CH₃⁸⁺ as an irregular planar cluster: a lower bound from the local energy, built term by term

An electron moves around these fixed nuclei, with positions (x, y, z) in bohr:
  1: charge 6 at (0, 0, 0)
  2: charge 1 at (0.11, −0.26, 0)
  3: charge 1 at (0.29, −0.1, 0)
  4: charge 1 at (−0.16, −0.16, 0)
E is the ground-state energy. In atomic units, without the constant repulsion between the nuclei, H = −∇²/2 + V, where V is the sum over the nuclei of −(charge)/(distance from the nucleus). Write Δ for ∇².
A variational calculation with many Gaussians gives E ≈ −28.444 (computed). The task is to prove a lower bound without a basis set.

Terms that are alike share a coefficient, and are written as sums:
  Σ is over all the nuclei
  Σ_A is over nucleus 1
  Σ_B is over nucleus 2
  Σ_C is over nucleus 3
  Σ_D is over nucleus 4
  Σ_K is over the pair (1, 4), 0.23 apart
  Σ_L is over the pair (2, 3), 0.24 apart
  Σ_M is over the pair (1, 2), 0.28 apart
  Σ_N is over the pair (1, 3), 0.31 apart
  Σ_O is over the pair (2, 4), 0.29 apart
  Σ_T is over the triple (1, 2, 4)
Inside a sum, a, b and d are the electron's distances from the first, second and third nucleus. So |∇a| = 1 and Δa = 2/a, and c = ∇a·∇b is the cosine of the angle between the directions to the two nuclei. Also r² = x² + y² + z².

The local energy of φ = exp(−S) is
  W = Hφ/φ = V + ΔS/2 − |∇S|²/2.
For any state ψ, integration by parts gives ⟨ψ|H − W|ψ⟩ = ∫|∇ψ − ψ∇φ/φ|²/2 ≥ 0, so E ≥ inf W (Barta's inequality). Here S must be finite inside the region. It may have cusps, but no kink across a surface, which would add a delta function to W. W is concave in the coefficients of S, so optimizing them is a convex problem with one constraint for each configuration, and only a few constraints are active. Adding a multiple of f to S changes W at the rate Δf/2 − ∇S·∇f. It can raise the best bound by at most its coefficient times the sum of these rates, weighted by the active constraints' Lagrange multipliers. Limits are for ε → 0⁺. Where W diverges, the constraint is that its leading coefficient is not negative, and the rates are those of that coefficient. The rates use the printed coefficients. Multipliers and optimized values are only computed. The multipliers add up to 1, apart from those where W diverges, and negligible ones are left out. “Proved” means that W ≥ the bound was verified for all configurations by interval arithmetic on boxes, with 1/r as a coordinate far away, and with each pole bounded through its coefficient. Proved bounds are rounded down, and the gaps and their percentages come from the bounds and E as printed.

Start with S = α Σ_A(a) + β Σ_B(a) + γ Σ_C(a) + δ Σ_D(a), a product of orbitals on all the nuclei. W's poles at the nuclei must not be negative, so α ≥ 6, β ≥ 1, γ ≥ 1 and δ ≥ 1. But far away all the ∇a are parallel, so |∇S|² tends to at least 81, and the best bound is only −81/2. S needs each cusp only near its own nucleus.

Each new term comes from a scan of simple ones, with additive constants sized from the variational calculation. Every candidate in turn is added, with all the coefficients roughly optimized, and one is picked by how close its bound comes to the computed E, with a penalty for a long formula. The other candidates shown are sampled afterwards, favouring those that gain, but leaving out any that beat it or nearly tie. Pairs of the candidates shown are tried too, though some may be skipped. A pair is kept only if it looks clearly better than those tried that include the term picked and have no tiny coefficient. The search also tries dropping a term that it added earlier, or changing any additive constant in it. These tries are reported only when they are adopted.

Round 1. About 430 candidates are tried for a term ηf, including these:
  f = ln(Σ_A(exp(−8a)) + Σ_B(exp(−8a)) + 0.7 Σ_C(exp(−8a)) + Σ_D(exp(−8a))).
  f = 1/Σ(1/(1 + a)), for which, with m for the sum, ∇m = Σ((−1/(1 + a)²)∇a), Δm = Σ(2/(1 + a)³ − 2/(a(1 + a)²)) and Δf = 2|∇m|²/m³ − Δm/m².
  f = Σ_L((a − b)²), Δf = Σ_L(12 − 4a/b − 4b/a − 4c).
  f = Σ_T(abd/(a + b + d)³).
  f = ln(10 Σ_A(exp(−3a)) + Σ_B(exp(−3a)) + Σ_C(exp(−3a)) + Σ_D(exp(−3a))).
  f = Σ_L(ln(0.05 + ab)), Δf = Σ_L(2a/(b(0.05 + ab)) + 2b/(a(0.05 + ab)) + 2c/(0.05 + ab) − a²/(0.05 + ab)² − b²/(0.05 + ab)² − 2abc/(0.05 + ab)²).
With all the coefficients optimized again:
  f | best η | bound
  ln(Σ_A(exp(−8a)) + Σ_B(exp(−8a)) + 0.7 Σ_C(exp(−8a)) + Σ_D(exp(−8a))) | −0.20 | −29.9
  1/Σ(1/(1 + a)) | 24 | −29.9
  Σ_L((a − b)²) | −0.83 | −36.3
  Σ_T(abd/(a + b + d)³) | 3.8 | −33.9
  ln(10 Σ_A(exp(−3a)) + Σ_B(exp(−3a)) + Σ_C(exp(−3a)) + Σ_D(exp(−3a))) | −2.0 | −29.1
  Σ_L(ln(0.05 + ab)) | 0.21 | −36.6
Keep ln(10 Σ_A(exp(−3a)) + Σ_B(exp(−3a)) + Σ_C(exp(−3a)) + Σ_D(exp(−3a))), so that S = α Σ_A(a) + β Σ_B(a) + γ Σ_C(a) + δ Σ_D(a) + η ln(10 Σ_A(exp(−3a)) + Σ_B(exp(−3a)) + Σ_C(exp(−3a)) + Σ_D(exp(−3a))).
With η = −2.05, δ = 0.13, γ = 0.06, β = 0.03 and α = 0.7, E ≥ −29.11 is proved, which leaves a gap of 0.67 to the computed E.
At the optimum, the active constraints are:
  (1) (0.017, 0.013, 0.142), 0.14 from nucleus 1: multiplier 0.87
  (2) (−0.204, −0.203, 0), 0.062 from nucleus 4: multiplier 0.08
  (3) (0.13, −0.31, 0), 0.054 from nucleus 2: multiplier 0.05

Round 2. About 390 candidates are tried for a term ζf, including these:
  f = Σ_B(ln(0.2 + a)), Δf = Σ_B(2/(a(0.2 + a)) − 1/(0.2 + a)²).
  f = ln(Σ(a)), for which, with m for the sum, ∇m = Σ((1)∇a), Δm = Σ(2/a) and Δf = Δm/m − |∇m|²/m².
  f = ln(Σ(1/(0.5 + a))), for which, with m for the sum, ∇m = Σ((−1/(0.5 + a)²)∇a), Δm = Σ(2/(0.5 + a)³ − 2/(a(0.5 + a)²)) and Δf = Δm/m − |∇m|²/m².
  f = Σ_B(ln(0.5 + a)), Δf = Σ_B(2/(a(0.5 + a)) − 1/(0.5 + a)²).
With all the coefficients optimized again:
  f | rates at (1), (2), (3) | weighted sum | best ζ | bound
  Σ_B(ln(0.2 + a)) | −2.9, −4.2, 39 | −0.91 | −0.016 | −29.10
  ln(Σ(a)) | −4.5, −4.2, 1.2 | −4.2 | −0.073 | −28.86
  ln(Σ(1/(0.5 + a))) | 1.3, −2.4, −4.3 | 0.72 | 0.39 | −28.87
  Σ_B(ln(0.5 + a)) | −1.44, −2.23, 19.9 | −0.44 | −0.33 | −29.05
Keep ln(Σ(a)), so that S = α Σ_A(a) + β Σ_B(a) + γ Σ_C(a) + δ Σ_D(a) + η ln(10 Σ_A(exp(−3a)) + Σ_B(exp(−3a)) + Σ_C(exp(−3a)) + Σ_D(exp(−3a))) + ζ ln(Σ(a)).
With ζ = −0.07, η = −2.08, δ = 0.16, γ = 0.08, β = 0.133 and α = 0.7, E ≥ −28.88 is proved, which leaves a gap of 0.44.
At the optimum, the active constraints are:
  (1) (0.03, 0.13, 0.07), 0.15 from nucleus 1: multiplier 0.68
  (2) (0.03, −0.13, 0), 0.13 from nucleus 1: multiplier 0.23
  (3) (−0.198, −0.197, 0), 0.053 from nucleus 4: multiplier 0.09

Round 3. About 380 candidates are tried for a term κf, including these:
  f = Σ_B(ln(0.2 + a)).
  f = Σ_A(ln(0.2 + a)), Δf = Σ_A(2/(a(0.2 + a)) − 1/(0.2 + a)²).
  f = x/(0.05 + r²)², Δf = 24r²x/(0.05 + r²)⁴ − 20x/(0.05 + r²)³.
  f = Σ_K(1/(a² + b²)), Δf = Σ_K(−12/(a² + b²)² + 8a²/(a² + b²)³ + 8b²/(a² + b²)³ + 16abc/(a² + b²)³).
  f = Σ_N(1/(0.1 + ab)), Δf = Σ_N(−2a/(b(0.1 + ab)²) − 2b/(a(0.1 + ab)²) − 2c/(0.1 + ab)² + 2a²/(0.1 + ab)³ + 2b²/(0.1 + ab)³ + 4abc/(0.1 + ab)³).
  f = Σ_K(ab/(0.5 + a + b)), Δf = Σ_K(2a/(b(0.5 + a + b)) + 2b/(a(0.5 + a + b)) + 2c/(0.5 + a + b) − 2a(2 + c)/(0.5 + a + b)² − 2b(2 + c)/(0.5 + a + b)² + 4ab(1 + c)/(0.5 + a + b)³).
One more from the sample is left out, because its weighted sum of rates is unreliable.
With all the coefficients optimized again:
  f | rates at (1), (2), (3) | weighted sum | best κ | bound
  Σ_B(ln(0.2 + a)) | −7.5, 28, −3.9 | 0.99 | 0.093 | −28.80
  Σ_A(ln(0.2 + a)) | −4.7, 2.6, −8.9 | −3.4 | −0.059 | −28.69
  x/(0.05 + r²)² | −380, −650, −150 | −420 | −0.00011 | −28.83
  Σ_K(1/(a² + b²)) | 320, −77, 610 | 250 | 0.00012 | −28.84
  Σ_N(1/(0.1 + ab)) | 44, −28, 74 | 30 | 0.0054 | −28.72
  Σ_K(ab/(0.5 + a + b)) | −0.24, 0.73, 4.0 | 0.36 | 0.32 | −28.78
Keep Σ_A(ln(0.2 + a)), so that S = α Σ_A(a) + β Σ_B(a) + γ Σ_C(a) + δ Σ_D(a) + η ln(10 Σ_A(exp(−3a)) + Σ_B(exp(−3a)) + Σ_C(exp(−3a)) + Σ_D(exp(−3a))) + ζ ln(Σ(a)) + κ Σ_A(ln(0.2 + a)).
With κ = −0.06, ζ = −0.08, η = −2.2, δ = 0.114, γ = 0.036, β = 0.18 and α = 0.576, E ≥ −28.7 is proved, which leaves a gap of 0.26.
At the optimum, the active constraints are:
  (1) (0.037, 0.064, 0.184), 0.20 from nucleus 1: multiplier 0.59
  (2) (−0.23, −0.21, 0), 0.086 from nucleus 4: multiplier 0.22
  (3) (0.057, −0.077, 0), 0.096 from nucleus 1: multiplier 0.19
  (4) (ε, 0, 0), on nucleus 1: εW → α − 2.65η + 1.23ζ + 5κ − 6 (to three digits), multiplier 0.81

Round 4. About 380 candidates are tried for a term νf, including these:
  f = Σ_O(ab/(0.5 + a + b)), Δf = Σ_O(2a/(b(0.5 + a + b)) + 2b/(a(0.5 + a + b)) + 2c/(0.5 + a + b) − 2a(2 + c)/(0.5 + a + b)² − 2b(2 + c)/(0.5 + a + b)² + 4ab(1 + c)/(0.5 + a + b)³).
  f = ln(Σ_A(exp(−5a)) + 0.03 Σ_B(exp(−5a)) + Σ_C(exp(−5a)) + Σ_D(exp(−5a))).
  f = ln(Σ_A(exp(−5a)) + 0.1 Σ_B(exp(−5a)) + Σ_C(exp(−5a)) + Σ_D(exp(−5a))).
  f = Σ_M(ab/(0.5 + a + b)), Δf = Σ_M(2a/(b(0.5 + a + b)) + 2b/(a(0.5 + a + b)) + 2c/(0.5 + a + b) − 2a(2 + c)/(0.5 + a + b)² − 2b(2 + c)/(0.5 + a + b)² + 4ab(1 + c)/(0.5 + a + b)³).
  f = ln(Σ_A(exp(−8a)) + Σ_B(exp(−8a)) + Σ_C(exp(−8a)) + 0.03 Σ_D(exp(−8a))).
  f = (x³ − 3xy²)/(0.01 + r²)², Δf = −36x³/(0.01 + r²)³ + 108xy²/(0.01 + r²)³ + 24r²x³/(0.01 + r²)⁴ − 72r²xy²/(0.01 + r²)⁴.
With all the coefficients optimized again:
  f | rates at (1), (2), (3), (4) | weighted sum | best ν | bound
  Σ_O(ab/(0.5 + a + b)) | −1.08, 1.51, 2.08, 0 | 0.090 | 0.045 | −28.685
  ln(Σ_A(exp(−5a)) + 0.03 Σ_B(exp(−5a)) + Σ_C(exp(−5a)) + Σ_D(exp(−5a))) | 12, −10, −16, −3.2 | −0.75 | −0.038 | −28.663
  ln(Σ_A(exp(−5a)) + 0.1 Σ_B(exp(−5a)) + Σ_C(exp(−5a)) + Σ_D(exp(−5a))) | 12, −9.9, −16, −3.2 | −0.73 | −0.042 | −28.664
  Σ_M(ab/(0.5 + a + b)) | −0.77, −1.2, 0.82, 0.36 | −0.27 | −0.28 | −28.645
  ln(Σ_A(exp(−8a)) + Σ_B(exp(−8a)) + Σ_C(exp(−8a)) + 0.03 Σ_D(exp(−8a))) | 20, 24, −25, −6.7 | 6.9 | 0.021 | −28.584
  (x³ − 3xy²)/(0.01 + r²)² | 30, −70, 1600, 0 | 310 | 0.000040 | −28.680
Keep ln(Σ_A(exp(−8a)) + Σ_B(exp(−8a)) + Σ_C(exp(−8a)) + 0.03 Σ_D(exp(−8a))), so that S = α Σ_A(a) + β Σ_B(a) + γ Σ_C(a) + δ Σ_D(a) + η ln(10 Σ_A(exp(−3a)) + Σ_B(exp(−3a)) + Σ_C(exp(−3a)) + Σ_D(exp(−3a))) + ζ ln(Σ(a)) + κ Σ_A(ln(0.2 + a)) + ν ln(Σ_A(exp(−8a)) + Σ_B(exp(−8a)) + Σ_C(exp(−8a)) + 0.03 Σ_D(exp(−8a))).
With ν = 0.021, κ = −0.06, ζ = −0.07, η = −2.29, δ = 0.083, γ = 0.02, β = 0.177 and α = 0.466, E ≥ −28.591 is proved, which leaves a gap of 0.15.
At the optimum, the active constraints are:
  (1) (0.01, 0.09, 0.17), 0.19 from nucleus 1: multiplier 0.62
  (2) (−0.026, −0.175, 0), 0.13 from nucleus 4: multiplier 0.22
  (3) (0.17, −0.07, 0), 0.12 from nucleus 3: multiplier 0.06
  (4) (0.29, 0.07, 0), 0.17 from nucleus 3: multiplier 0.05
  (5) (−0.23, −0.21, 0), 0.086 from nucleus 4: multiplier 0.05
  (6) (ε, 0, 0), on nucleus 1: εW → α − 2.65η + 1.23ζ + 5κ − 6.69ν − 6 (to three digits), multiplier 1.2

Round 5. About 370 candidates are tried for a term τf, including these:
  f = Σ_K(a/(a + b)), Δf = Σ_K(2/(a(a + b)) − 2(2 + c)/(a + b)² − 2a/(b(a + b)²) + 4a(1 + c)/(a + b)³).
  f = Σ_M(b/(0.05 + a)), Δf = Σ_M(2/(b(0.05 + a)) − 2b/(a(0.05 + a)²) − 2c/(0.05 + a)² + 2b/(0.05 + a)³).
  f = Σ_L(ln(0.05 + ab)).
  f = Σ_L(ln(0.1 + ab)), Δf = Σ_L(2a/(b(0.1 + ab)) + 2b/(a(0.1 + ab)) + 2c/(0.1 + ab) − a²/(0.1 + ab)² − b²/(0.1 + ab)² − 2abc/(0.1 + ab)²).
With all the coefficients optimized again:
  f | rates at (1), (2), (3), (4), (5), (6) | weighted sum | best τ | bound
  Σ_K(a/(a + b)) | −1.9, −12, −0.63, −1.1, −4.1, 4.4 | 1.2 | 0.0038 | −28.581
  Σ_M(b/(0.05 + a)) | 14, 57, 37, 5.8, 6.7, −110 | −110 | −0.0011 | −28.552
  Σ_L(ln(0.05 + ab)) | −11.6, 24.7, 38.2, 4.03, −13.7, 0 | 0.051 | no gain (meaning under about 1% of what is left to gain)
  Σ_L(ln(0.1 + ab)) | −8.24, 18.8, 24.0, 5.11, −10.3, 0 | 0.21 | no gain
Keep Σ_M(b/(0.05 + a)), so that S = α Σ_A(a) + β Σ_B(a) + γ Σ_C(a) + δ Σ_D(a) + η ln(10 Σ_A(exp(−3a)) + Σ_B(exp(−3a)) + Σ_C(exp(−3a)) + Σ_D(exp(−3a))) + ζ ln(Σ(a)) + κ Σ_A(ln(0.2 + a)) + ν ln(Σ_A(exp(−8a)) + Σ_B(exp(−8a)) + Σ_C(exp(−8a)) + 0.03 Σ_D(exp(−8a))) + τ Σ_M(b/(0.05 + a)).
With τ = −0.001, ν = 0.02, κ = −0.08, ζ = −0.07, η = −2.315, δ = 0.072, γ = 0.01, β = 0.186 and α = 0.439, E ≥ −28.555 is proved, which leaves a gap of 0.11.
At the optimum, the active constraints are:
  (1) (0.01, 0.03, 0.2), 0.20 from nucleus 1: multiplier 0.3
  (2) (0.32, 0.11, 0), 0.21 from nucleus 3: multiplier 0.26
  (3) (−0.02, −0.15, 0), 0.14 from nucleus 4: multiplier 0.22
  (4) (0.017, 0.033, 0.033), 0.050 from nucleus 1: multiplier 0.12
  (5) (−0.26, −0.22, 0), 0.12 from nucleus 4: multiplier 0.1

Round 6. About 360 candidates are tried for a term ξf, including these:
  f = y²/(0.01 + r²), Δf = 2/(0.01 + r²) − 14y²/(0.01 + r²)² + 8r²y²/(0.01 + r²)³.
  f = Σ_N(ln(0.05 + (a − b)²)), Δf = Σ_N(4(a − b)/(a(0.05 + (a − b)²)) − 4(a − b)/(b(0.05 + (a − b)²)) + 4(1 − c)/(0.05 + (a − b)²) + 8(a − b)²(c − 1)/(0.05 + (a − b)²)²).
  f = Σ_O(ab/(0.2 + a + b)), Δf = Σ_O(2a/(b(0.2 + a + b)) + 2b/(a(0.2 + a + b)) + 2c/(0.2 + a + b) − 2a(2 + c)/(0.2 + a + b)² − 2b(2 + c)/(0.2 + a + b)² + 4ab(1 + c)/(0.2 + a + b)³).
  f = Σ_O(ln(a + b)), Δf = Σ_O(2/(a(a + b)) + 2/(b(a + b)) − 2(1 + c)/(a + b)²).
With all the coefficients optimized again:
  f | rates at (1), (2), (3), (4), (5) | weighted sum | best ξ | bound
  y²/(0.01 + r²) | 17, 3.5, −71, 17, −1.7 | −7.7 | −0.00044 | −28.550
  Σ_N(ln(0.05 + (a − b)²)) | 5.5, −8.7, 6.4, −51, −2.9 | −5.6 | −0.00086 | −28.548
  Σ_O(ab/(0.2 + a + b)) | −1.1, −2.0, 1.9, −0.85, 0.31 | −0.50 | −0.067 | −28.531
  Σ_O(ln(a + b)) | −9.2, −10, 51, −8.9, −9.5 | 3.8 | 0.0029 | −28.544
Keep Σ_O(ab/(0.2 + a + b)), so that S = α Σ_A(a) + β Σ_B(a) + γ Σ_C(a) + δ Σ_D(a) + η ln(10 Σ_A(exp(−3a)) + Σ_B(exp(−3a)) + Σ_C(exp(−3a)) + Σ_D(exp(−3a))) + ζ ln(Σ(a)) + κ Σ_A(ln(0.2 + a)) + ν ln(Σ_A(exp(−8a)) + Σ_B(exp(−8a)) + Σ_C(exp(−8a)) + 0.03 Σ_D(exp(−8a))) + τ Σ_M(b/(0.05 + a)) + ξ Σ_O(ab/(0.2 + a + b)).
With ξ = −0.07, τ = −0.0008, ν = 0.026, κ = −0.08, ζ = −0.07, η = −2.39, δ = 0.0733, γ = 0.0164, β = 0.186 and α = 0.283, E ≥ −28.535 is proved, which leaves a gap of 0.091.

In all, S = 0.283 Σ_A(a) + 0.186 Σ_B(a) + 0.0164 Σ_C(a) + 0.0733 Σ_D(a) − 2.39 ln(10 Σ_A(exp(−3a)) + Σ_B(exp(−3a)) + Σ_C(exp(−3a)) + Σ_D(exp(−3a))) − 0.07 ln(Σ(a)) − 0.08 Σ_A(ln(0.2 + a)) + 0.026 ln(Σ_A(exp(−8a)) + Σ_B(exp(−8a)) + Σ_C(exp(−8a)) + 0.03 Σ_D(exp(−8a))) − 0.0008 Σ_M(b/(0.05 + a)) − 0.07 Σ_O(ab/(0.2 + a + b))
gives E ≥ −28.535. The gap is 0.32% of the binding energy, −E.